Density-matrix bounds for CN₂O₂ (SMILES N#C[N+](=O)[O-]) along its umbrella motion at N2, (8e, 7o)

The model geometry is planar C2v, with these bond lengths in Å: C–N1 1.14; C–N2 1.42; N2–O1, N2–O2 1.20. Angles: N1–C–N2 180°, O1–N2–C 116°. The three bonds of N2 make equal angles θ with a plane through it, and are tilted rigidly, at fixed azimuths, to θ = 0°, 10°, 15°, 20°, 25°, 30° and 40°. At each point H is the Coulomb Hamiltonian of 8 electrons in the 7 natural orbitals of a ¹A′ CASSCF/def2-SVP solution, with 14 inner orbitals (10 a′, 4 a″) kept full. This finite model is defined by its integrals in double precision, and its lower bounds say nothing about the continuum.

Orbitals at 10° (Cs labels; main atomic weights):
1 (a′): π(N–O); N2 2p 57%, O 2p 34%
2 (a′), 3 (a″): π(C–N1); N1 2p 52%, C 2p 47%
4 (a″): nonbonding; O 2p 98%
5 (a′): π*(N–O); O 2p 60%, N2 2p 30%
6 (a″): π*(C–N1); C 2p 50%, N1 2p 47%
7 (a′): π*(C–N1); C 2p 49%, N1 2p 44%

E(θ) is H's lowest singlet eigenvalue, in millihartree (mEh) from −296.024 hartree. The correlation energy will mean its depth below the restricted Hartree–Fock solution of H that is reached from Φ, the closed-shell determinant of these orbitals with most weight in that state. How do the lower bounds hold up along this path, and do MP2 or coupled cluster fall below them?

Energy bounds are rounded outwards (lower ones down, upper ones up), and MP2, CCSD and CCSD(T) energies towards E. The bounds' gaps, and the percentages that follow, come from the printed numbers.

⟨H⟩ is linear in the one- and two-electron density matrices (the moments), so its minimum under conditions that every state obeys is a lower bound, here certified in interval arithmetic. The minimizing moments are called the optimum. With annihilators a, occupations n = a†a and their total N, ⟨B†B⟩ ≥ 0 for any linear combination B of monomials aa (D), a†a† (Q) or a†a (G). For aaa (T1) or a†aa (T2), the three-electron terms cancel in ⟨B†B + BB†⟩ ≥ 0. The moments are spin-invariant, and obey the sum rules ⟨X(N − 8)⟩ = ⟨XS_z⟩ = 0 for X = 1 or a†a.

Full CI gives the trial state Ψ (¹A′), which is numerically exact, so the gaps below are the lower bounds' own slack.
θ | natural occupations | weight of Φ | correlation energy | E ≤
0° | 1.99 1.94 1.94 1.86 0.16 0.06 0.06 | 0.87 | 143 | −169.744
10° | 1.99 1.94 1.94 1.84 0.18 0.06 0.06 | 0.86 | 149 | −152.426
15° | 1.99 1.94 1.94 1.80 0.21 0.06 0.06 | 0.84 | 156 | −129.875
20° | 1.99 1.94 1.94 1.74 0.27 0.06 0.06 | 0.81 | 167 | −97.273
25° | 1.99 1.94 1.94 1.66 0.35 0.06 0.06 | 0.78 | 181 | −54.272
30° | 1.99 1.94 1.94 1.59 0.42 0.06 0.06 | 0.74 | 191 | 0.524
40° | 1.99 1.95 1.93 1.63 0.38 0.06 0.06 | 0.76 | 167 | 171.289

Lower bounds, with each gap as a share of the correlation energy:
θ | DQ | DQG | DQG+T1 | DQG+T1+T2
0° | −493 (226%) | −174.12 (3.1%) | −172.37 (1.8%) | −170.573 (0.58%)
10° | −484 (223%) | −156.95 (3.0%) | −155.19 (1.9%) | −153.256 (0.56%)
15° | −472 (219%) | −134.54 (3.0%) | −132.73 (1.8%) | −130.707 (0.53%)
20° | −452 (212%) | −102.21 (3.0%) | −100.23 (1.8%) | −98.110 (0.50%)
25° | −419 (202%) | −59.62 (3.0%) | −57.44 (1.8%) | −55.124 (0.47%)
30° | −364 (191%) | −6.83 (3.9%) | −3.27 (2.0%) | −0.390 (0.48%)
40° | −191 (217%) | 155.55 (9.4%) | 165.20 (3.6%) | 170.076 (0.73%)
mean seconds | 0.05 | 0.1 | 0.2 | 1.5

Next is the DQG optimum, uncertified. An eigenvalue is the least value of a condition's mean square over B with coefficients of norm 1 (– if above −10⁻⁵).
θ | DQG gap | largest difference from Ψ's occupations | T1 eigenvalue | T2 eigenvalue | gap closed by T1
0° | 4.376 | 0.0059 | −0.0050 | −0.0090 | 40%
10° | 4.524 | 0.0059 | −0.0056 | −0.0088 | 39%
15° | 4.665 | 0.0060 | −0.0052 | −0.0087 | 39%
20° | 4.937 | 0.0064 | −0.0061 | −0.010 | 40%
25° | 5.348 | 0.0068 | −0.0076 | −0.010 | 41%
30° | 7.354 | 0.0080 | −0.012 | −0.017 | 48%
40° | 15.739 | 0.020 | −0.018 | −0.027 | 61%

At 10°, Ψ has the leading weights |2222000⟩ 0.856, |2220200⟩ 0.076, |2112011⟩ 0.019 (digits are occupations of that point's natural orbitals, in order). The DQG optimum violates T2, for example on orbitals 1 [π(N–O)], 4 [nonbonding] and 7 [π*(C–N1)]. Take B₁ = a†₁↓a₇↑a₄↑ and B₂ = a†₄↓a₇↑a₁↑ (braces are anticommutators).
rounded mean of | Ψ | DQG
{B₁†, B₁} = (1−n₁↓)n₄↑n₇↑ + n₁↓(1−n₄↑)(1−n₇↑) = n₁↓ − n₁↓n₄↑ − n₁↓n₇↑ + n₄↑n₇↑ | 0.0800 | 0.0856
{B₂†, B₂} = n₁↑(1−n₄↓)n₇↑ + (1−n₁↑)n₄↓(1−n₇↑) | 0.0081 | 0.0026
{B₁†, B₂} = −[n₇↑ + (1−n₇↑)]a†₄↑a†₄↓a₁↓a₁↑ = −a†₄↑a†₄↓a₁↓a₁↑ | −0.0204 | −0.0209
In the last column the cross term's size exceeds the Cauchy–Schwarz limit √(0.0856×0.0026) = 0.0149. For B = B₁ + 3B₂, ⟨B†B + BB†⟩ = 0.0856 + 9×0.0026 − 6×0.0209 = −0.0164, against 0.0305 in Ψ. Alone, this 2×2 block gives E ≥ −156.90, closing 1.1% of the gap.

That optimum also violates T1, for example on orbitals 3 [π(C–N1)], 5 [π*(N–O)] and 6, 7 [π*(C–N1)]. Take B₁ = a₇↑a₆↑a₃↑ and B₂ = a₆↑a₅↑a₃↑.
rounded mean of | Ψ | DQG
{B₁†, B₁} = n₃↑n₆↑n₇↑ + (1−n₃↑)(1−n₆↑)(1−n₇↑) = 1 − n₃↑ − n₆↑ − n₇↑ + n₃↑n₆↑ + n₃↑n₇↑ + n₆↑n₇↑ | 0.0001 | 0.0013
{B₂†, B₂} = n₃↑n₅↑n₆↑ + (1−n₃↑)(1−n₅↑)(1−n₆↑) | 0.0011 | 0.0012
{B₁†, B₂} = −[n₃↑n₆↑ − (1−n₃↑)(1−n₆↑)]a†₇↑a₅↑ = (1 − n₃↑ − n₆↑)a†₇↑a₅↑ | 0.0003 | 0.0027
In the last column the cross term's size exceeds the Cauchy–Schwarz limit √(0.0013×0.0012) = 0.0012. For B = B₁ − B₂, ⟨B†B + BB†⟩ = 0.0013 + 0.0012 − 2×0.0027 = −0.0029, against 0.0006 in Ψ. Alone, this 2×2 block gives E ≥ −156.91, closing 0.9% of the gap.

At 40°, where the DQG gap is largest in mEh, Ψ has the leading weights |2222000⟩ 0.762, |2220200⟩ 0.163, |2112011⟩ 0.014. The DQG optimum violates T1, for example on orbitals 2 [π(C–N1)], 4 [nonbonding] and 6 [π*(C–N1)]. For B = a₆↑a₄↑a₂↑, {B†, B} = n₂↑n₄↑n₆↑ + (1−n₂↑)(1−n₄↑)(1−n₆↑) = 1 − n₂↑ − n₄↑ − n₆↑ + n₂↑n₄↑ + n₂↑n₆↑ + n₄↑n₆↑ has the mean 0.002 in Ψ, but −0.008 in that optimum. Alone, this inequality gives E ≥ 155.97, closing 2.7% of the gap.

That optimum also violates T2, for example on orbitals 2 [π(C–N1)], 5 [π*(N–O)] and 6 [π*(C–N1)]. For B = a†₅↓a₆↑a₂↑, {B†, B} = n₂↑(1−n₅↓)n₆↑ + (1−n₂↑)n₅↓(1−n₆↑) = n₅↓ − n₂↑n₅↓ + n₂↑n₆↑ − n₅↓n₆↑ has the mean 0.006 in Ψ, but −0.005 in that optimum. Alone, this inequality gives E ≥ 155.69, closing 0.9% of the gap.

MP2, CCSD (iterated from the CISD amplitudes) and CCSD(T) are floating-point values for the same H, on the restricted Hartree–Fock solution that Φ relaxes to.
θ | HOMO–LUMO gap (hartree) | MP2 | CCSD | CCSD(T)
0° | 0.55 | −134.9 | −168.54 | −168.88
10° | 0.54 | −114.6 | −151.24 | −151.57
15° | 0.51 | −87.8 | −128.69 | −129.04
20° | 0.48 | −48.3 | −96.05 | −96.47
25° | 0.45 | 4.5 | −52.84 | −53.54
30° | 0.42 | 68.9 | 2.6 | 1.07
40° | 0.41 | 235.8 | 176.0 | 171.60
All the values shown lie above the upper bounds, and so above E.

One point's lower bound and another's upper bound enclose E(40°) − E(0°), which the trial energies put at 341.033.
conditions | at least | at most | width over that
DQG | 155.55 − (−169.744) = 325.294 | 171.289 − (−174.12) = 345.409 | 5.9%
DQG+T1 | 165.20 − (−169.744) = 334.944 | 171.289 − (−172.37) = 343.659 | 2.6%
DQG+T1+T2 | 170.076 − (−169.744) = 339.82 | 171.289 − (−170.573) = 341.862 | 0.60%
DQG proves that 0° is the lowest of these points in this orbital space, whereas DQ cannot rule out 10°, 15°, 20°, 25°, 30° or 40°.